He₂³⁺ at a bond length of 15, lowest δg state: a lower bound from the local energy, built term by term

An electron moves around two fixed nuclei on the z axis: A, of charge 2, at z = −7.5, and B, of charge 2, at z = 7.5. Its distances are a from A and b from B. E is the lowest level with angular momentum 2 about the z axis. In atomic units, without the constant Coulomb energy between A and B,
  H = −∇²/2 + V, with V = −2/a − 2/b.
A large variational calculation gives E ≈ −0.355254 (computed), and the continuum for this symmetry starts at 0. The task is to prove a lower bound without a basis set.

Use the prolate spheroidal coordinates λ = (a + b)/15 and μ = (a − b)/15, and let p = λ² − μ², so that λ ≥ 1, −1 ≤ μ ≤ 1 and V = −8λ/(15p). The lowest state is unique and has no nodes beyond those that its symmetry forces, so it is χ times a function of λ and μ that is even in μ, where χ = (x + iy)². As ∇²χ = 0, ∇²(χf) = χΔf, where Δf = ∇²f + 2∇χ·∇f/χ. Then
  |∇λ|² = 4(λ² − 1)/(225p), |∇μ|² = 4(1 − μ²)/(225p), ∇λ·∇μ = 0, Δλ = 8λ/(75p), Δμ = −8μ/(75p).

The local energy of φ = χ exp(−S) is
  W = Hφ/φ = V + ΔS/2 − |∇S|²/2.
For any state ψ of this form, integration by parts gives ⟨ψ|H − W|ψ⟩ = ∫|∇ψ − ψ∇φ/φ|²/2 ≥ 0, so E ≥ inf W (Barta's inequality). Here S must be finite inside the region. It may have cusps, but no kink across a surface, which would add a delta function to W. W is concave in the coefficients of S, so optimizing them is a convex problem with one constraint for each configuration, and only a few constraints are active. Adding a multiple of f to S changes W at the rate Δf/2 − ∇S·∇f. It can raise the best bound by at most its coefficient times the sum of these rates, weighted by the active constraints' Lagrange multipliers. Limits are for ε → 0⁺. Where W diverges, the constraint is that its leading coefficient is not negative, and the rates are those of that coefficient. The rates use the printed coefficients. Multipliers and optimized values are only computed. The multipliers add up to 1, apart from those where W diverges, and negligible ones are left out. “Proved” means that W ≥ the bound, with its denominators cleared, was verified rigorously for all configurations by Bernstein subdivision. Proved bounds are rounded down, and the gaps and their percentages come from the bounds and E as printed.

Start with S = αλ, for which
  W = −2α²(λ² − 1)/(225p) + 4(α − 10)λ/(75p).
With α = 10, E ≥ −0.89 is proved, which leaves a gap of 0.53 to the computed E.
At the optimum, the active constraints are:
  (1) λ = 2, μ = 1 (on the axis, 7.5 from B): W = −2α²/225 + 8α/225 − 16/45, multiplier 1
  (2) λ = 1 + ε, μ = 1 (at B): εW → 2α/75 − 4/15, multiplier 5.3

Each new term comes from a scan of simple ones, with constants sized from the variational wave function. Every candidate in turn is added, with all the coefficients roughly optimized, and one is picked by how much of the gap it closes, with a penalty for a long Δf. The other candidates shown are sampled afterwards, favouring those that gain, but leaving out any that beat it or nearly tie. Pairs of the candidates shown are tried too, though some may be skipped. A pair is kept only if it looks clearly better than those tried that include the term picked and have no tiny coefficient. The search also tries dropping a term that it added earlier, or changing any constant in it. These tries are reported only when they are adopted.

Round 1. About 35 candidates are tried for a term βf, including these:
  f = λ/(1 + λ), Δf = (24λ/(1 + λ) + 8(1 − 4λ²)/(1 + λ)² + 8(λ³ − λ)/(1 + λ)³)/(225p).
  f = ln(1 + μ²), Δf = (8(1 − 7μ²)/(1 + μ²) + 16(μ⁴ − μ²)/(1 + μ²)²)/(225p).
  f = μ⁴, Δf = 16(μ² − 3μ⁴)/(75p).
  f = ln(4 + μ) + ln(4 − μ), Δf = (−24μ/(4 + μ) − 4(1 − μ²)/(4 + μ)² + 24μ/(4 − μ) − 4(1 − μ²)/(4 − μ)²)/(225p).
  f = λ/(5 + λ), Δf = (24λ/(5 + λ) + 8(1 − 4λ²)/(5 + λ)² + 8(λ³ − λ)/(5 + λ)³)/(225p).
  f = ln(0.2 + μ²), Δf = (8(1 − 7μ²)/(0.2 + μ²) + 16(μ⁴ − μ²)/(0.2 + μ²)²)/(225p).
With all the coefficients optimized again:
  f | rates at (1), (2) | weighted sum | best β | bound
  λ/(1 + λ) | −0.016, 0.0067 | 0.020 | no gain (meaning under about 1% of what is left to gain)
  ln(1 + μ²) | −0.018, −0.027 | −0.16 | −4.7 | −0.362
  μ⁴ | −0.071, −0.11 | −0.65 | −2.0 | −0.408
  ln(4 + μ) + ln(4 − μ) | 0.0024, 0.0036 | 0.021 | 44 | −0.374
  λ/(5 + λ) | −0.015, 0.0037 | 0.0046 | no gain
  ln(0.2 + μ²) | −0.030, −0.044 | −0.26 | −2.3 | −0.423
Keep ln(1 + μ²), so that S = αλ + β ln(1 + μ²).
With β = −4.65 and α = 5.5, E ≥ −0.3617 is proved, which leaves a gap of 0.0064.
At the optimum, the active constraints are:
  (1) λ = 1.309, μ = 0.54 (5.8 from B): multiplier 0.83
  (2) λ = 1.3, μ = 1 (on the axis, 2.3 from B): W = −2α²/225 + 104α/1035 − 16β/207 − 208/207, multiplier 0.17
Constraint (2) lies on μ = 1, where
  W = −2α²/225 − 4β/(75(λ² − 1)) + 4(α − 10)λ/(75(λ² − 1)).

Round 2. About 30 candidates are tried for a term γf, including these:
  f = ln(1 + λ + μ) + ln(1 + λ − μ), Δf = (24(λ − μ)/(1 + λ + μ) + 4(μ² − λ²)/(1 + λ + μ)² + 24(λ + μ)/(1 + λ − μ) + 4(μ² − λ²)/(1 + λ − μ)²)/(225p).
  f = 1/λ², Δf = −8(1/λ⁴ + 1/λ²)/(75p).
  f = λ/(1 + λ).
  f = 1/(2 + μ) + 1/(2 − μ), Δf = (24μ/(2 + μ)² + 8(1 − μ²)/(2 + μ)³ − 24μ/(2 − μ)² + 8(1 − μ²)/(2 − μ)³)/(225p).
  f = λ², Δf = 8(7λ² − 1)/(225p). It makes ε²W → −8γ²/225 at λ = 1/ε + 1, μ = 0, so γ = 0.
  f = ln(0.5 + λ), Δf = (24λ/(0.5 + λ) − 4(λ² − 1)/(0.5 + λ)²)/(225p).
The rates are left out, because not all their weighted sums are reliable.
With all the coefficients optimized again:
  f | best γ | bound
  ln(1 + λ + μ) + ln(1 + λ − μ) | no gain
  1/λ² | 0.14 | −0.36016
  λ/(1 + λ) | −2.4 | −0.35954
  1/(2 + μ) + 1/(2 − μ) | −0.50 | −0.35994
  ln(0.5 + λ) | −1.3 | −0.35947
Keep ln(0.5 + λ), so that S = αλ + β ln(1 + μ²) + γ ln(0.5 + λ).
With γ = −1.3, β = −4.63 and α = 6.24, E ≥ −0.3597 is proved, which leaves a gap of 0.0044.
At the optimum, the active constraints are:
  (1) λ = 1.384, μ = 0.54 (6.3 from B): multiplier 0.96
  (2) λ = 1.4, μ = 1 (on the axis, 3.0 from B): multiplier 0.04
  (3) λ = 1 + ε, μ = 1 (at B): εW → 2α/75 − 2β/75 + 4γ/225 − 4/15, multiplier 0.4

Round 3. About 25 candidates are tried for a term δf, including these:
  f = 1/λ².
  f = μ², Δf = 8(1 − 7μ²)/(225p).
  f = ln(5 + λ² − μ²), Δf = (16(λ² − μ² − λ⁴ + μ⁴)/(5 + λ² − μ²)² − 8(2 − 7λ² − 7μ²)/(5 + λ² − μ²))/(225p).
  f = μ⁴/λ², Δf = 8(2μ²/λ² − μ⁴/λ⁴ − 7μ⁴/λ²)/(75p).
  f = ln(0.5 + μ²), Δf = (8(1 − 7μ²)/(0.5 + μ²) + 16(μ⁴ − μ²)/(0.5 + μ²)²)/(225p).
  f = ln(1.2 − μ²), Δf = (8(7μ² − 1)/(1.2 − μ²) + 16(μ⁴ − μ²)/(1.2 − μ²)²)/(225p).
  f = μ²/λ, Δf = 8(1/λ − μ²/λ³ − 9μ²/λ)/(225p).
With all the coefficients optimized again:
  f | rates at (1), (2), (3) | weighted sum | best δ | bound
  1/λ² | 0.016, 0.029, −0.053 | −0.0047 | −0.013 | −0.3594
  μ² | 0.021, −0.11, −0.053 | −0.0054 | −0.36 | −0.3583
  ln(5 + λ² − μ²) | −0.0069, 0.0098, 0.021 | 0.0022 | no gain
  μ⁴/λ² | 0.012, −0.084, −0.16 | −0.056 | no gain
  ln(0.5 + μ²) | 0.0193, −0.0741, −0.0356 | 0.0013 | 0.60 | −0.3591
  ln(1.2 − μ²) | −0.029, 0.56, 0.27 | 0.10 | 0.041 | −0.3574
  μ²/λ | 0.018, −0.062, −0.08 | −0.017 | no gain
Keep ln(1.2 − μ²), so that S = αλ + β ln(1 + μ²) + γ ln(0.5 + λ) + δ ln(1.2 − μ²).
With δ = 0.04, γ = −1.34, β = −4.382 and α = 6.235, E ≥ −0.3575 is proved, which leaves a gap of 0.0022.
At the optimum, the active constraints are:
  (1) λ = 1.387, μ = 0.62 (5.8 from B): multiplier 0.92
  (2) λ = 1.4, μ = 0.9 (3.8 from B): multiplier 0.04
  (3) λ = 1, μ = 0.9 (between A and B, 0.75 from B): multiplier 0.04
Constraint (3) lies on λ = 1, where
  W = 4β/(225(1 + μ²)) − 8βμ²/(75(1 + μ²)(1 − μ²)) − 8βμ²/(225(1 + μ²)²) + 4(3α + 2γ − 30)/(225(1 − μ²)) + 8δμ²/(15(1 − μ²)(6 − 5μ²)) − 4δ/(45(6 − 5μ²)) − 8δμ²/(9(6 − 5μ²)²) − 2(2βμ/(1 + μ²) − 10δμ/(6 − 5μ²))²/225.

Round 4. About 25 candidates are tried for a term ηf, including these:
  f = 1/λ².
  f = μ².
  f = ln(4 + μ) + ln(4 − μ).
  f = μ²/(0.2 + μ²), Δf = (8(1 − 7μ²)/(0.2 + μ²) + 8(11μ⁴ − 5μ²)/(0.2 + μ²)² + 32(μ⁴ − μ⁶)/(0.2 + μ²)³)/(225p).
  f = μ⁴/λ².
With all the coefficients optimized again:
  f | rates at (1), (2), (3) | weighted sum | best η | bound
  1/λ² | 0.017, 0.024, −0.56 | −0.0058 | −0.013 | −0.35735
  μ² | 0.0156, −0.0482, −0.292 | 0.00074 | 0.48 | −0.35716
  ln(4 + μ) + ln(4 − μ) | −0.00102, 0.00315, 0.0191 | −0.000048 | −6.7 | −0.35718
  μ²/(0.2 + μ²) | −0.0018, −0.011, −0.068 | −0.0048 | −0.35 | −0.35592
  μ⁴/λ² | 0.014, −0.019, −0.78 | −0.019 | no gain
Keep μ²/(0.2 + μ²), so that S = αλ + β ln(1 + μ²) + γ ln(0.5 + λ) + δ ln(1.2 − μ²) + ημ²/(0.2 + μ²).
With η = −0.345, δ = 0.07, γ = −1.34, β = −4.197 and α = 6.216, E ≥ −0.35594 is proved, which leaves a gap of 0.00069.

So far, S = 6.216λ − 4.197 ln(1 + μ²) − 1.34 ln(0.5 + λ) + 0.07 ln(1.2 − μ²) − 0.345μ²/(0.2 + μ²)
gives E ≥ −0.35594. The gap is 0.13% of the first one, and 0.19% of the binding energy. Optimized, all the terms give −0.35592, and leaving out one that was added earlier would give:
  without ln(1 + μ²): −0.392
  without ln(0.5 + λ): −0.3580
  without ln(1.2 − μ²): −0.3593

The search went further. Those steps are left out, as each gained little or was not proved, but they did lead to a better bound. The best one proved is E ≥ −0.3559, which leaves a gap of 0.00065, and comes from
  S = 6.257λ − 4.196 ln(1 + μ²) − 1.43 ln(0.5 + λ) + 0.07 ln(1.2 − μ²) − 0.345μ²/(0.2 + μ²) − 0.01/λ².